Raising a 2-RDM bound without knowing the answer: the valence electrons of MnH₂

MnH₂, linear at the metal. It lies along z. Bond lengths in Å: Mn–H2, Mn–H3 1.67. We keep 9 electrons in 8 delocalized ROHF/def2-SVP orbitals of the sextet, named by their main parts, and freeze the other 18. Filled in the mean field: 1 = σ(Mn–H2) + σ(Mn–H3), 2 = σ(Mn–H2) − σ(Mn–H3). Half filled: 3 = dxy(Mn), 4 = dx²−y²(Mn), 5 = dyz(Mn), 6 = dxz(Mn), 7 = dz²(Mn). Empty: 8 = σ*(H2–Mn–H3).

H = Σ h_pq E_pq + ½ Σ (pq|rs)(E_pq E_rs − δ_qr E_ps), where E_pq = a_p†a_q + b_p†b_q, and a and b annihilate up and down electrons. Our bounds are for this finite model, defined by these rounded integrals, with h_pq = h_qp, (pq|rs) = (qp|rs) = (rs|pq) and all others zero. All energies are in millihartree.
h11 = −3071, h22 = −2831, h33 = −5022, h44 = −5022, h55 = −5066, h66 = −5066, h77 = −4839, h88 = −2649, h17 = −479, h18 = 200, h78 = 563
(11|11) = 345, (11|22) = 349, (11|33) = 344, (11|44) = 344, (11|55) = 359, (11|66) = 359, (11|77) = 351, (11|88) = 320, (22|22) = 361, (22|33) = 306, (22|44) = 306, (22|55) = 321, (22|66) = 321, (22|77) = 314, (22|88) = 321, (33|33) = 872, (33|44) = 834, (33|55) = 806, (33|66) = 806, (33|77) = 752, (33|88) = 364, (44|44) = 872, (44|55) = 806, (44|66) = 806, (44|77) = 752, (44|88) = 364, (55|55) = 876, (55|66) = 808, (55|77) = 781, (55|88) = 368, (66|66) = 876, (66|77) = 781, (66|88) = 368, (77|77) = 779, (77|88) = 361, (88|88) = 316
(12|12) = 171, (13|13) = 3, (14|14) = 3, (15|15) = 6, (16|16) = 6, (17|17) = 19, (18|18) = 58, (23|23) = 1, (24|24) = 1, (25|25) = 4, (26|26) = 4, (27|27) = 3, (28|28) = 70, (34|34) = 19, (35|35) = 34, (36|36) = 34, (37|37) = 36, (38|38) = 7, (45|45) = 34, (46|46) = 34, (47|47) = 36, (48|48) = 7, (56|56) = 34, (57|57) = 22, (58|58) = 5, (67|67) = 22, (68|68) = 5, (78|78) = 38
(11|17) = 25, (11|18) = 41, (11|78) = −28, (22|17) = 20, (22|18) = 59, (22|78) = −22, (33|17) = 77, (33|18) = −61, (33|78) = −119, (44|17) = 77, (44|18) = −61, (44|78) = −119, (55|14) = 1, (55|17) = 87, (55|18) = −56, (55|47) = 17, (55|48) = −4, (55|78) = −129, (66|14) = −1, (66|17) = 87, (66|18) = −56, (66|47) = −17, (66|48) = 4, (66|78) = −129, (77|17) = 87, (77|18) = −55, (77|78) = −128, (88|17) = 22, (88|18) = 32, (88|78) = −28
(12|27) = 1, (12|28) = 92, (13|37) = 3, (13|38) = −4, (13|56) = −1, (14|47) = 3, (14|48) = −4, (15|36) = 5, (15|45) = −5, (15|57) = 4, (15|58) = −5, (16|35) = 5, (16|46) = 5, (16|67) = 4, (16|68) = −5, (17|18) = −5, (17|78) = −25, (18|78) = 6, (27|28) = −1, (35|46) = 15, (35|67) = 8, (35|68) = −4, (36|45) = −15, (36|57) = 8, (36|58) = −4, (37|38) = −8, (37|56) = −17, (38|56) = 4, (45|57) = −8, (45|58) = 4, (46|67) = 8, (46|68) = −4, (47|48) = −8, (57|58) = −6, (67|68) = −6

We want a good lower bound on the energy E of the lowest sextet, and will compare with a trial state only at the end. The variational 2-RDM (two-electron reduced density matrix) lower bound, or bootstrap, is a semidefinite program. Its unknowns are the one- and two-body moments (expectation values), and it minimizes ⟨H⟩ under conditions that the true state meets. The moments that it finds, the minimizer, need not be those of any state. They can be taken real, and averaged over spin rotations and the changes of orbitals' signs that leave H unchanged. For an open shell, averaging over rotations makes the program smaller but the bound weaker. We start with the sum rules ⟨N⟩ = 9, ⟨E_pq N⟩ = 9⟨E_pq⟩ and ⟨S²⟩ = 35/4, and with ⟨O†O⟩ ≥ 0 for every O that removes two electrons (the P condition), adds two (Q) or moves one (G). At each step we try further conditions, going on to larger ones, up to a limit, if none gains much. We shortlist them by their results, and from that list keep the cheapest that gains at least half as much as the best.

For orbital 1, say, α1 = a1†a1, β1 = b1†b1, α1′ = 1 − α1, n1 = E11, m1 = 2 − n1, q1 = n1 − 1, S1 is its spin, and z1 and s1 project on zero and single occupation. Numbers are computed in floating point unless they are called proved. Proved bounds are rounded outwards. Unproved energies and gains can be off by 1 in their last digit, as we round them so that they add up. Working uses the printed numbers, an expectation value given without working uses the unrounded moments, and a 0 may be a small number rounded.

Step 1. P, Q and G give −20847.135. We show a few of the moments, rounded, in units of 10⁻⁴.
moment | meaning | minimizer
n8 | electrons in σ*(H2–Mn–H3) | 289
m1 | holes in orbital 1 | 218
m2 | holes in orbital 2 | 170
m1n8 | holes in orbital 1 times electrons in σ*(H2–Mn–H3) | 356
m2n8 | holes in orbital 2 times electrons in σ*(H2–Mn–H3) | 315
m1m2 | holes in orbital 1 times holes in orbital 2 | 96
S3·S5 | spin correlation of dxy(Mn) and dyz(Mn) | 2496
S3·S6 | spin correlation of dxy(Mn) and dxz(Mn) | 2496
S4·S5 | spin correlation of dx²−y²(Mn) and dyz(Mn) | 2496
E82² | a pair from orbital 2 to σ*(H2–Mn–H3) | −1722
E81² | a pair from orbital 1 to σ*(H2–Mn–H3) | −1163
E71 | an electron from orbital 1 to dz²(Mn) | 431

Erdahl's T1 condition is ⟨O†O + OO†⟩ ≥ 0 for any sum O of products of three annihilators. The three-body terms cancel. T2 is like T1, but for products of a creator followed by two annihilators. The negative eigenvalues of the whole T1 matrix, over spin orbitals, add up to −1032 in those units, with most weight on products of the orbitals 278 (10%), 238 (7%), 248 (7%) and 128 (7%). Those of T2 add up to −5414, led by 8†78 (8%), 8†18 (5%), 1†17 (4%) and 7†18 (4%).

To find the numbered tests, we scan thousands of simple inequalities at the minimizer, and pick a few that it breaks, favouring short ones with a large estimated gain.

(1) An odd number of electrons in dz²(Mn) leaves a net spin. With Y = q7 and T = S7 + 2 S8, Y + 2Tz is odd, so its square is at least 1, and averaging over rotations gives 3Y² + 4T² ≥ 3.
⟨Y²⟩ = ⟨1 − s7⟩ = 10000 − 9927 = 73
⟨T²⟩ = ⟨¾ s7 + 3 s8 + 4 S7·S8⟩ = ¾(9927) + 3(21) + 4(−77) ≈ 7200
⟨3Y² + 4T² − 3⟩ = 3(73) + 4(7200) − 30000 = −981, which is impossible.

(2) While orbital 2 holds one electron, the other orbitals have spin 2 or 3, to make 5/2 in all. Then S2·S = ½(S² + S2² − (S − S2)²) is 7/4 or −5/4. So S2·S ≤ (7/4) s2.
⟨S2·S⟩ = ⟨¾ s2 + S1·S2 + S2·S3 + S2·S4 + S2·S5 + S2·S6 + S2·S7 + S2·S8⟩ = ¾(15) + 23 + 43 + 43 + 38 + 38 + (−25) + 2 ≈ 173
⟨(7/4) s2 − S2·S⟩ = (7/4)(15) − 173 ≈ −147, which is impossible.

(3) The spin of orbital 1 can couple to orbital 2 only while that holds one electron, and S1·S2 is −¾ in a singlet and ¼ in a triplet. So S1·S2 ≤ ¼ s2.
⟨¼ s2 − S1·S2⟩ = ¼(15) − 23 = −19.25, which is impossible.

Braces limit O to some orbitals. Three sets in braces give the orbitals for each of O's three factors. Doublet or quartet limits O to that spin. We can ask that a few orbitals have a positive reduced density matrix, with only the electron numbers and spins that the other orbitals can complete. Its higher moments are new unknowns, shared with any other condition on those orbitals.
A condition's cost is its number of Lagrange multipliers: one for an equation or inequality, and r(r + 1)/2 for each spin block with r rows, which makes 6304 for P, Q and G. Its least eigenvalue is that of its matrix at the current minimizer, in the moments' units, with a row for each distinct product of operators. Its gain is the rise in the bound when we add it and solve again. A density matrix has a row for each allowed state. Higher moments are chosen to make the least eigenvalue as large as possible, even where kept conditions share them.
To search for good orbitals for a type of condition, we estimate the gains of many choices, solve with up to three of the most promising, and list the best. Other candidates may just take the orbitals of a numbered test. In all we solve with 14 conditions, and list 10.
condition | cost | least eigenvalue | gain
(2) alone | 1 | – | 0.272
(3) alone | 1 | – | 0.435
(1) alone | 1 | – | 0.332
(2) for every choice of orbitals | 8 | – | 1.091
density matrix of {1,2} | 14 | −9.5 | 0.435
T2 on {1,8}†{1,7}{1,8} | 126 | −89 | 1.618
T1 on {1,2,7,8} | 220 | −39 | 1.178
T1 on {1,8}{1,2,3}{1,7,8} | 259 | −45 | 0.902
quartet T2 on {1,2,7,8} | 300 | −90 | 1.368
density matrices of {1,2,6}, {1,2,7}, {1,2,8} and {1,7,8} | 304 | −9.9 | 2.701
We keep T2 on {1,8}†{1,7}{1,8}, and the bound rises to −20845.517.

Step 2. From here on we mostly pick moments that have changed a lot, or that a test below depends on.
moment | meaning | last minimizer | minimizer
m2 | holes in orbital 2 | 170 | 141
z1 | orbital 1 empty | 59 | 35
S2·S3 | spin correlation of orbital 2 and dxy(Mn) | 43 | −2
S2·S4 | spin correlation of orbital 2 and dx²−y²(Mn) | 43 | −2
E21² | a pair from orbital 1 to orbital 2 | 86 | 81

The negative eigenvalues of T1 add up to −562, led by 188 (8%), 238 (6%), 248 (6%) and 138 (6%). Those of T2 add up to −2710, led by 1†28 (3%), 2†25 (3%), 2†26 (3%) and 2†27 (3%).

(4) W = S2·S8 − 3 S1·S2 vanishes unless orbital 2 has an unpaired electron. If only orbital 8 has one too, W ≥ −¾, and if only 1 has, W ≥ −¾. If both have, W is −½ in the quartet and ½ ± ½√13 in the doublets. So, rounding down, W ≥ −(11/8) s2.
⟨(11/8) s2 + S2·S8 − 3 S1·S2⟩ = (11/8)(7) + 1 − 3(17) ≈ −40, which is impossible.

(5) An orbital that is empty or doubly occupied acts as a spin ½ (Anderson's pseudospin), which adding a pair flips. W = ¼[(n1 − 1)(n2 − 1) + (E12² + E21²)] is a product of the pseudospins of orbitals 1 and 2. It is ¼ or −¾ if neither is singly occupied, and otherwise 0. So W ≤ ¼(1 − s1).
⟨¼(1 − s1) − W⟩ = ⟨¼ m2 + ½ z1 − ¼ m1m2 − ½ E21²⟩ = ¼(141) + ½(35) − ¼(70) − ½(81) = −5.25, which is impossible.

T2′ extends T2 by letting each of its two squares add its own single annihilators, on any of the same orbitals, to O.
We solve with 23 conditions, and list 12. From a long list like this one we also drop some at random, but never the best of all.
condition | cost | least eigenvalue | gain
(4) alone | 1 | – | 0.242
density matrix of {1,2} | 14 | −7.4 | 0.350
density matrix of {1,2,8} | 76 | −3.5 | 0.720
density matrices of {1,2,5}, {1,2,6} and {1,2,8} | 228 | −4.5 | 0.759
T1 on {2}{1,8}{1,3,4,6,7,8} | 255 | −18 | 0.143
quartet T2 on {1,2,7,8} | 300 | −22 | 0.100
density matrices of {1,2,6}, {1,2,7}, {1,2,8} and {1,7,8} | 304 | −4.6 | 1.083
T2 on {1,2,8}†{1,2,7,8}{2,6,7,8} | 2880 | −40 | 0.944
T2′ on {1,2,7,8} | 2928 | −51 | 1.373
T2′ on {1,2,7,8}†{1,2,7,8}{2,3,7,8} | 6073 | −54 | 1.350
T1 on {1,2,3,5,6,7,8} | 6958 | −24 | 0.876
T2 on {1,2,8}†{1,4,5,6}{2,5,6,7,8} | 7212 | −40 | 0.613
The last addition has cut the gain of quartet T2 on {1,2,7,8} from 1.368 to 0.100. We keep the density matrix of {1,2,8}, and the bound rises to −20844.797.

Step 3.
moment | meaning | last minimizer | minimizer
m2 | holes in orbital 2 | 141 | 127
S2·S3 | spin correlation of orbital 2 and dxy(Mn) | −2 | −76
S2·S4 | spin correlation of orbital 2 and dx²−y²(Mn) | −2 | −76
E81² | a pair from orbital 1 to σ*(H2–Mn–H3) | −1051 | −1065
E87² | a pair from dz²(Mn) to σ*(H2–Mn–H3) | −14 | −32

The negative eigenvalues of T1 add up to −577, led by 238 (10%), 248 (10%), 258 (5%) and 268 (5%). Those of T2 add up to −3104, led by 2†23 (6%), 2†24 (6%), 2†25 (4%) and 2†26 (4%).

(6) The spin of orbital 2 can't pair fully with dxy(Mn) and dx²−y²(Mn) at once. They have spin j ≤ 1, and its product with a spin ½ is at least −(j + 1)/2. So S2·(S3 + S4) ≥ −s2.
⟨s2 + S2·S3 + S2·S4⟩ = 11 + (−76) + (−76) = −141, which is impossible.

(7) An odd number of electrons in dxy(Mn) leaves a net spin. With Y = q3 and T = 2 S2 + S3, Y + 2Tz is odd, so 3Y² + 4T² ≥ 3.
⟨Y²⟩ = ⟨1 − s3⟩ = 10000 − 9999 = 1
⟨T²⟩ = ⟨3 s2 + ¾ s3 + 4 S2·S3⟩ = 3(11) + ¾(9999) + 4(−76) ≈ 7228
⟨3Y² + 4T² − 3⟩ = 3(1) + 4(7228) − 30000 = −1085, which is impossible.

We solve with 13 conditions, and list 11.
condition | cost | least eigenvalue | gain
density matrix of {2,3} | 14 | −11 | 0.005
(7) for every choice of orbitals | 56 | – | 0.027
(6) for every choice of orbitals | 168 | – | 0.032
density matrices of {1,4,7,8} and {3,4,7,8} | 744 | −2.6 | 0.591
T2′ on {1,2,7,8} | 2928 | −42 | 0.661
quartet T2 on {1,2,3,4,7,8} | 4095 | −46 | 0.093
T1 on {1,7,8}{2,5,7,8}{2,3,4,5,6,7,8} | 5168 | −30 | 0.321
T1 on {1,2,3,5,6,7,8} | 6958 | −30 | 0.350
quartet T2 on {1,2,3,4,5,7,8} | 10878 | −46 | 0.102
T2 on {1,3,7,8}†{3,4,5,6,8}{3,4,5,6,7,8} | 11700 | −51 | 0.316
all of T1 | 15792 | −30 | 0.480
We keep the density matrices of {1,4,7,8} and {3,4,7,8}, and the bound rises to −20844.206.

Step 4.
moment | meaning | last minimizer | minimizer
m2 | holes in orbital 2 | 127 | 120
S2·S3 | spin correlation of orbital 2 and dxy(Mn) | −76 | −88
S2·S4 | spin correlation of orbital 2 and dx²−y²(Mn) | −76 | 17
S3·S8 | spin correlation of dxy(Mn) and σ*(H2–Mn–H3) | 35 | −4
E21² | a pair from orbital 1 to orbital 2 | 78 | 75

The negative eigenvalues of T1 add up to −291, led by 258 (12%), 268 (12%), 238 (4%) and 278 (4%). Those of T2 add up to −2151, led by 2†23 (11%), 2†25 (5%), 2†26 (5%) and 2†24 (4%).

(8) The spin of dyz(Mn) can couple to orbital 2 only while that holds one electron. So S2·S5 ≤ ¼ s2.
⟨¼ s2 − S2·S5⟩ = ¼(9) − 28 = −25.75, which is impossible.

(9) This tests the spins and occupations of dxy(Mn) and dyz(Mn) with the T2′ operators u = a2E25, v = E35a3, w = m2a5 and x = β5′a5, writing (u,v) for ⟨u†v + vu†⟩.
(u,u) = ⟨m2 − z2 − 2 S2·S5⟩ = 120 − 56 − 2(28) = 8
(v,v) = ⟨½ + ½ q3 + ½ s3 − 2 S3·S5⟩ = 5000 + ½(0) + ½(9999) − 2(2499) = 5001.5
(w,w) = ⟨m2 + 2 z2⟩ = 120 + 2(56) = 232
(x,x) = ⟨α5β5′ + α5′β5′⟩ = ⟨½ − ½ q5⟩ = 5000 − ½(4) = 4998
(u,v) = ⟨−¼ m2 − ¼ m2q3 + S2·S3⟩ = −¼(120) − ¼(−2) + (−88) = −117.5
(u,w) = ⟨½ m2 + z2⟩ = ½(120) + 56 = 116
(u,x) = ⟨¼ m2 − ¼ m2q5 − S2·S5⟩ = ¼(120) − ¼(7) − 28 = 0.25
(v,w) = ⟨−½ m2 − ½ m2q3⟩ = −½(120) − ½(−2) = −59
(v,x) = ⟨−¼ − ¼ q3 + ¼ q5 + ¼ q3q5 − S3·S5⟩ = −2500 − ¼(0) + ¼(4) + ¼(−1) − 2499 ≈ −4998
(w,x) = ⟨½ m2 − ½ m2q5⟩ = ½(120) − ½(7) = 56.5
For O = 2u + v − w + x, (O,O) = 4(8) + 5001.5 + 232 + 4998 + 4(−117.5) − 4(116) + 4(0.25) − 2(−59) + 2(−4998) − 2(56.5) = −660.5, which is impossible.

We solve with 8 conditions, and list 7.
condition | cost | least eigenvalue | gain
density matrix of {2,5} | 14 | −13 | 0.015
(8) for every choice of orbitals | 56 | – | 0.032
density matrix of {2,3,5} | 76 | −8.0 | 0.017
T2′ on {1,2,7,8} | 2928 | −16 | 0.341
T1 on {1,3,4,5,6,7,8} | 6958 | −9.4 | 0.232
all of T1 | 15792 | −19 | 0.292
T2 on {1,5,6,7,8}†{3,5,6,7,8}{1,3,4,5,6,7} | 29360 | −37 | 0.250
We keep T2′ on {1,2,7,8}, and the bound rises to −20843.865.

Step 5.
moment | meaning | last minimizer | minimizer
m2 | holes in orbital 2 | 120 | 107
S2·S3 | spin correlation of orbital 2 and dxy(Mn) | −88 | −39
S2·S4 | spin correlation of orbital 2 and dx²−y²(Mn) | 17 | −45
S2·S6 | spin correlation of orbital 2 and dxz(Mn) | 28 | 27
E21² | a pair from orbital 1 to orbital 2 | 75 | 68

The negative eigenvalues of T1 add up to −184, led by 258 (20%), 268 (20%), 578 (3%) and 678 (3%). Those of T2 add up to −1552, led by 2†24 (8%), 2†23 (8%), 2†25 (6%) and 2†26 (6%).

(10) This tests a diagonal element of T2 on orbital 2 and dxz(Mn), with u = b2†a2b6.
(u,u) = ⟨α2β2′β6 + α2′β2β6′⟩ = ⟨½ m2 − z2 − ⅔ S2·S6⟩ = ½(107) − 53 − ⅔(27) = −17.5, which is impossible.

condition | cost | least eigenvalue | gain
T2 on {2,6} | 39 | −35 | 0.015
(10) for every choice of orbitals | 56 | – | 0.032
density matrices of {2,5,6}, {2,5,7}, {2,6,7} and {2,6,8} | 304 | −4.2 | 0.032
all of T1 | 15792 | −18 | 0.120
We keep all of T1, and the bound rises to −20843.745.

We stop here, as the conditions' gains have become small next to their total so far.

How much is still missing? The bound has risen by 3.390, while the sum of T2's negative eigenvalues, in units of 10⁻⁴, has gone from −5414 to −607. But that sum can't see what T2 itself misses, so a small one doesn't mean a small gap. To know, we need an upper bound.
A configuration lists the number of electrons in each orbital. The upper bound comes from a trial state, here the lowest sextet eigenvector, at −20843.489. Its main configurations, with their weights rounded down, are 22111110 98.3%, 12111111 0.85%, 20111112 0.50%, 02111112 0.22%, 12111120 0.05%, 22111101 0.02%. So the gap was 3.646 and is now 0.256, with 93% of it closed.

These five additions cost 19666. Leaving out each addition in turn would lose 0.000, 0.009, 0.177, 0.169 and 0.120. So T2 on {1,8}†{1,7}{1,8} could now be dropped. For comparison, P, Q and G would leave 1.713 with all of T1 at a cost of 15792, or 0.011 with all of T2′ at a cost of 164856.

For the member of the multiplet with Sz = S, which S₊ annihilates, instead of the average over rotations, P, Q and G alone would cost 18200 and leave an energy gap of 0.000.

For the conditions that we kept, the Lagrange multipliers write H as a constant plus terms with nonnegative expectation values (a sum-of-squares certificate, too long to print). Rounding them and the trial state, checking in exact arithmetic and rounding the result outwards proves −20843.746 ≤ E ≤ −20843.488.
Evaluating the certificate in the trial state shows where the remaining gap is, rounded so as to add up: 0.026 in Q, 0.065 in G, 0.088 in the density matrices of {1,4,7,8} and {3,4,7,8}, 0.013 in T2′ on {1,2,7,8} and 0.064 in all of T1. The other conditions have under 0.001 each.